Ising model on the hcp lattice, with J₁, J₁′, J₂, J₄ and J₅

The infinite hcp lattice consists of the integer points (x, y, z) with x − y ≡ 0 mod 3 for even z and x − y ≡ 1 mod 3 for odd z, with metric R² = x² + xy + y² + 2z². Each site has a spin σ = ±1, and H = Σ J σᵢσⱼ, counting each pair once, with couplings labelled by symmetry class.

class | R² | example | pairs per site
1 | 3 | (0,0,0) to (1,1,0), Δz = 0 | 3
1′ | 3 | (0,0,0) to (1,0,1), Δz = ±1 | 3
2 | 6 | (0,0,0) to (0,2,1) | 3
4 | 9 | (0,0,0) to (2,1,1), Δz = ±1 | 6
5 | 11 | (0,0,0) to (1,1,2) | 6

Bound the ground-state energy per site, E₀, for (J₁, J₁′, J₂, J₄, J₅) = (3, −2, 1, 1, 1), (12, −6, −2, 1, −3), (5, −1, −3, −1, −1) and (4, −2, 1, 1, −1).

With spatial averages C = ⟨σᵢσⱼ⟩, the energy per site is E = 3J₁C₁ + 3J₁′C₁′ + 3J₂C₂ + 6J₄C₄ + 6J₅C₅. An inequality that holds in every state of a small cluster can be averaged over all the cluster's symmetry images. That makes it a linear constraint on these moments in any configuration, periodic or not. Below, a, b, c, … are the values on a cluster's sites, in order, and brackets give the classes of their pairs. Each step adds a constraint that the last optimum violates, and minimizes E again. The steps were picked from a wider search, with the final certificate known.

For (3, −2, 1, 1, 1), E = 9C₁ − 6C₁′ + 3C₂ + 6C₄ + 6C₅. Term by term, E ≥ −30 at the moments (C₁, C₁′, C₂, C₄, C₅) = (−1, 1, −1, −1, −1).
On the triangle a (0,2,−1), b (0,0,0), c (2,1,1) [ab in class 2; bc in 4; ac in 5], ⟨(a+b+c)²⟩ = 3 + 2C₂ + 2C₄ + 2C₅ ≥ 1, as the sum is odd, so L₁ = 1 + C₂ + C₄ + C₅ ≥ 0. It was −2 at the last optimum; now linear programming gives E ≥ −24 at (−1, 1, 1, −1, −1).
On the equilateral triangle a (0,0,0), b (1,1,0), c (1,0,1) [ab in 1; ac, bc in 1′], (a+b−c)² ≥ 1 gives L₂ = 1 + C₁ − 2C₁′ ≥ 0. It was −2; now E ≥ −18 at (−1, 0, 1, −1, −1).
On (0,0,0), (−1,2,0), (1,1,2) [ab in 1; ac, bc in 5], (a+b+c)² ≥ 1 gives L₃ = 1 + C₁ + 2C₅ ≥ 0. It was −2; now E ≥ −15 at (−1, 0, 0, −1, 0).
On (0,0,0), (−1,2,0), (2,1,1) [ab in 1; ac, bc in 4], (a+b+c)² ≥ 1 gives L₄ = 1 + C₁ + 2C₄ ≥ 0. It was −2; now E ≥ −12 at (−1, 0, −1, 0, 0).
On (0,0,0), (2,1,1), (0,2,1) [bc in 1; ac in 2; ab in 4], (a+b+c)² ≥ 1 gives L₅ = 1 + C₁ + C₂ + C₄ ≥ 0. It was −1; now E ≥ −10 at (−1/3, 1/3, −1/3, −1/3, −1/3).
The certificate is E + 10 = L₁ + 3L₂ + (5/2)L₃ + (3/2)L₄ + 2L₅, in which no term is negative. From above, a search of periodic cells suggests σ = −1 only where y ≡ 0, 1 mod 4 (8-site cell). Per cell 16 of 24, 8 of 24, 16 of 24, 32 of 48 and 32 of 48 pairs are antiparallel, which matches the optimum, so E₀ = −10.
Relative to the ordering energy (a uniformly random configuration’s energy minus this one’s), 10, the gap went 200%, 140%, 80%, 50%, 20%, 0, and dropping one constraint reopens it to 20% (L₁), 50% (L₂), 50% (L₃), 20% (L₄) or 20% (L₅). For general couplings the multipliers are J₂ + 2J₄ + 2J₅ − 2J₁ − J₁′ on L₁, −3J₁′/2 on L₂, (2J₁ + J₁′ − J₂ − 2J₄ + 4J₅)/2 on L₃, (6J₄ − 3J₂)/2 on L₄ and 2J₁ + J₁′ + 2J₂ − 2J₄ − 2J₅ on L₅. Varying J₁′ alone, the proof holds for −4 ≤ J₁′ ≤ −1.

For (12, −6, −2, 1, −3), E = 36C₁ − 18C₁′ − 6C₂ + 6C₄ − 18C₅. With L₁ to L₅, E ≥ −60 at (−1, 0, 1, 0, 1).
On (0,0,0), (1,1,0), (−1,2,0) [all pairs in class 1], (a+b+c)² ≥ 1 gives L₆ = 1 + 3C₁ ≥ 0. It was −2; now E ≥ −44 at (−1/3, 1/3, 1, −1/3, 1).
On the sites of L₃, (a+b−c)² ≥ 1 gives L₇ = 1 + C₁ − 2C₅ ≥ 0. It was −4/3; now E ≥ −32 at (−1/3, 1/3, 1, −1/3, 1/3).
On the sites of L₁, (b+c−a)² ≥ 1 gives L₈ = 1 − C₂ + C₄ − C₅ ≥ 0. It was −2/3; now E ≥ −28 at (−1/3, 1/3, 1, 1/3, 1/3).
On a (2,1,−1), b (0,0,0), c (−1,2,0), d (1,0,1), e (0,2,1) [bc, de in 1; bd, ce in 1′; be, cd in 2; ab, ac in 4; ad, ae in 5], ⟨(a+b+c−d−e)²⟩ = 5 + 4C₁ − 4C₁′ − 4C₂ + 4C₄ − 4C₅ ≥ 1, so L₉ = 1 + C₁ − C₁′ − C₂ + C₄ − C₅ ≥ 0. It was −2/3; now E ≥ −24 at (−1/3, 1/3, 1, 1, 1/3).
On a (0,0,0), b (1,1,0), c (−1,2,0), d (1,0,1), e (0,2,1) [ab, ac, bc, de in 1; ad, bd, be, ce in 1′; ae, cd in 2], ⟨(a+b+c−d−e)²⟩ = 5 + 8C₁ − 8C₁′ − 4C₂ ≥ 1, so L₁₀ = 1 + 2C₁ − 2C₁′ − C₂ ≥ 0. It was −4/3, but (−1/3, 1/3, −1/3, −1/3, 1/3) still reaches −24.
On a (1,0,−1), b (2,−1,0), c (0,0,0), d (2,1,1), e (0,2,1) [bc, de in 1; ab, ac in 1′; bd, ce in 2; be, cd in 4; ad, ae in 5], ⟨(b+c+d+e−a)²⟩ = 5 + 4C₁ − 4C₁′ + 4C₂ + 4C₄ − 4C₅ ≥ 1, so L₁₁ = 1 + C₁ − C₁′ + C₂ + C₄ − C₅ ≥ 0. It was −2/3; now E ≥ −22 at (−1/3, 1/6, 0, −1/6, 1/3).
On the triangular bipyramid a (1,0,−1), b (2,−1,0), c (0,0,0), d (1,1,0), e (1,0,1) [bc, bd, cd in 1; ab, ac, ad, be, ce, de in 1′; ae in a further class 3, with R² = 8], ⟨(b+c+d−a−e)²⟩ = 5 + 6C₁ − 12C₁′ + 2C₃ ≥ 1, so 2 + 3C₁ − 6C₁′ + C₃ ≥ 0. On a (0,0,0), b (1,1,0), c (−1,2,0), d (0,0,2), e (1,1,2) [ab, ac, bc, de in 1; ad, be in 3; ae, bd, cd, ce in 5], ⟨(a+b+c−d−e)²⟩ = 5 + 8C₁ − 8C₅ − 4C₃ ≥ 1, so 1 + 2C₁ − 2C₅ − C₃ ≥ 0. Adding these two cancels C₃ and leaves L₁₂ = 3 + 5C₁ − 6C₁′ − 2C₅ ≥ 0. It was −1/3; now E ≥ −64/3 at (−1/3, 1/9, 1/9, −1/9, 1/3).
The certificate is E + 64/3 = (16/3)L₆ + 4L₇ + 6L₉ + 2L₁₂. Take σ = −1 only at (2,−1,0), (0,0,0), (2,2,0), (1,0,1), (2,1,1), (2,4,1), (0,0,2), (1,1,2), (1,4,2), (0,−1,3), (1,0,3), (0,2,3), with periods (3,0,0), (−3,6,0), (0,0,4) (24-site cell). Per cell 48 of 72, 32 of 72, 32 of 72, 80 of 144 and 48 of 144 pairs are antiparallel, which matches the optimum, so E₀ = −64/3.
Relative to the ordering energy, 64/3, the gap went 181%, 106%, 50%, 31%, 13%, 13%, 3.1%, 0, and dropping one constraint reopens it to 27% (L₆), 25% (L₇), 6.3% (L₉) or 3.1% (L₁₂). The simpler choice of σ = +1 only where y + z ≡ 0 mod 3 (6-site cell) has moments (−1/3, 1/9, 1/9, 1/9, 1/3), so the certificate's nonzero term is L₉ = 2/9, and it lies 6·(2/9) = 4/3 above the lower bound.

For (5, −1, −3, −1, −1), E = 15C₁ − 3C₁′ − 9C₂ − 6C₄ − 6C₅. With L₁ to L₁₂, E ≥ −21 at (−1/3, −1/3, 1, 1, 1/3).
On the sites of L₅, (b+c−a)² ≥ 1 gives L₁₃ = 1 + C₁ − C₂ − C₄ ≥ 0. It was −4/3; now E ≥ −37/3 at (−1/3, −1/9, 5/9, 1/9, 1/3).
On a (0,0,0), b (1,1,0), c (−1,2,0), d (0,3,0), e (0,−1,1), f (1,0,1), g (−1,1,1), k (2,1,1), l (0,2,1), m (−2,3,1), o (0,0,2), p (1,1,2), r (−1,2,2), s (0,3,2), add these lines, whose means follow the arrows:
  6(fk + gm + kl + lm) + 4(bc + bd + cd + pr + ps + rs) + 3(ab + ac + op + or) + 2(ef + eg + fl + gl) → 68C₁
  ae + bk + cm + eo + kp + mr − (af + ag + bl + cl + fo + go + lp + lr) − 5(dl + ls) → −12C₁′
  −4(al + bg + cf + dk + dm + fr + gp + ks + lo + ms) → −40C₂
  −(be + ce + ep + er) − 2(ak + am + df + dg + fs + gs + ko + mo) − 3(bm + ck + kr + mp) → −32C₄
  −2(ap + ar + bo + bs + co + cs + dp + dr) − 4(br + cp) → −24C₅
  2ds − (bp + cr) → 0, in class 3
  3(ad + os) − 2(el + fm + gk) → 0, in a further class 4′, with R² = 9
Over 2¹⁴ states the least sum is −40, so L₁₄ = 10 + 17C₁ − 3C₁′ − 10C₂ − 8C₄ − 6C₅ ≥ 0. It was −34/9; now E ≥ −83/9 at (−1/3, −1/3, 13/27, −5/27, 1/3).
On a (1,0,−1), b (2,1,−1), c (0,2,−1), d (2,−1,0), e (0,0,0), f (3,0,0), g (1,1,0), k (−1,2,0), l (2,2,0), m (0,3,0), o (1,0,1), p (2,1,1), r (0,2,1), s (1,1,2), add:
  10(op + or + pr) + 4(df + ek + lm) + 3(ab + ac + bc + de + dg + eg + fg + fl + gk + gl + gm + km) → 78C₁
  3(os + ps + rs) − (ag + bg + cg) − 2(do + eo + fp + kr + lp + mr) − 4(go + gp + gr) → −18C₁′
  −3(af + ak + bd + bm + ce + cl) − 5(dp + er + fo + ko + lr + mp) → −48C₂
  −(al + am + be + bk + cd + cf) − 3(dr + ep + fr + kp + lo + mo) → −24C₄
  −2(ds + es + fs + ks + ls + ms) − 4(ap + ar + bo + br + co + cp) → −36C₅
  ao + bp + cr − 3gs → 0, in class 3
Over 2¹⁴ states the least sum is −48, so L₁₅ = 8 + 13C₁ − 3C₁′ − 8C₂ − 4C₄ − 6C₅ ≥ 0. It was −4/9; now E ≥ −9 at (−1/3, 1/9, 1/9, 1/9, 1/3).
The certificate is E + 9 = (1/2)L₁₄ + (1/2)L₁₅. Take σ = +1 everywhere. Per cell 0 of 6, 0 of 6, 0 of 6, 0 of 12 and 0 of 12 pairs are antiparallel, and the moments are (1, 1, 1, 1, 1), so E₀ = −9.
Relative to the ordering energy, 9, the gap went 133%, 37%, 2.5%, 0, and dropping one constraint reopens it to 15% (L₁₄) or 2.5% (L₁₅).

For (4, −2, 1, 1, −1), E = 12C₁ − 6C₁′ + 3C₂ + 6C₄ − 6C₅. With L₁ to L₁₅, E ≥ −8 at (−1/3, 1/6, 0, −1/3, 1/6).
On a cluster of 17 sites, optimized weights (not listed), checked on all 2¹⁷ states, give L₁₆ = 131 + 195C₁ − 120C₁′ + 60C₂ + 120C₄ − 114C₅ ≥ 0. It was −13; now E ≥ −37/5 at (−1/3, 1/9, −1/5, −1/45, 1/3).
The certificate is E + 37/5 = (7/10)L₆ + (3/20)L₇ + (1/20)L₁₆. Take σ = −1 only where 2x − z ≡ 0, 1, 3, 4, 7 mod 10 (10-site cell). Per cell 20 of 30, 14 of 30, 18 of 30, 32 of 60 and 20 of 60 pairs are antiparallel, and the moments are (−1/3, 1/15, −1/5, −1/15, 1/3), so E₀ = −37/5.
Relative to the ordering energy, 37/5, the gap went 8.1%, 0, and dropping one constraint reopens it to 12% (L₆), 2.7% (L₇) or 8.1% (L₁₆). The simpler choice of σ = −1 only where y ≡ 0, 1 mod 4 (8-site cell) has moments (−1/3, 1/3, −1/3, −1/3, −1/3), so the certificate's nonzero terms are L₇ = 4/3 and L₁₆ = 4, and it lies (3/20)·(4/3) + (1/20)·4 = 2/5 above the lower bound.

The searches whose results were kept took 4 s.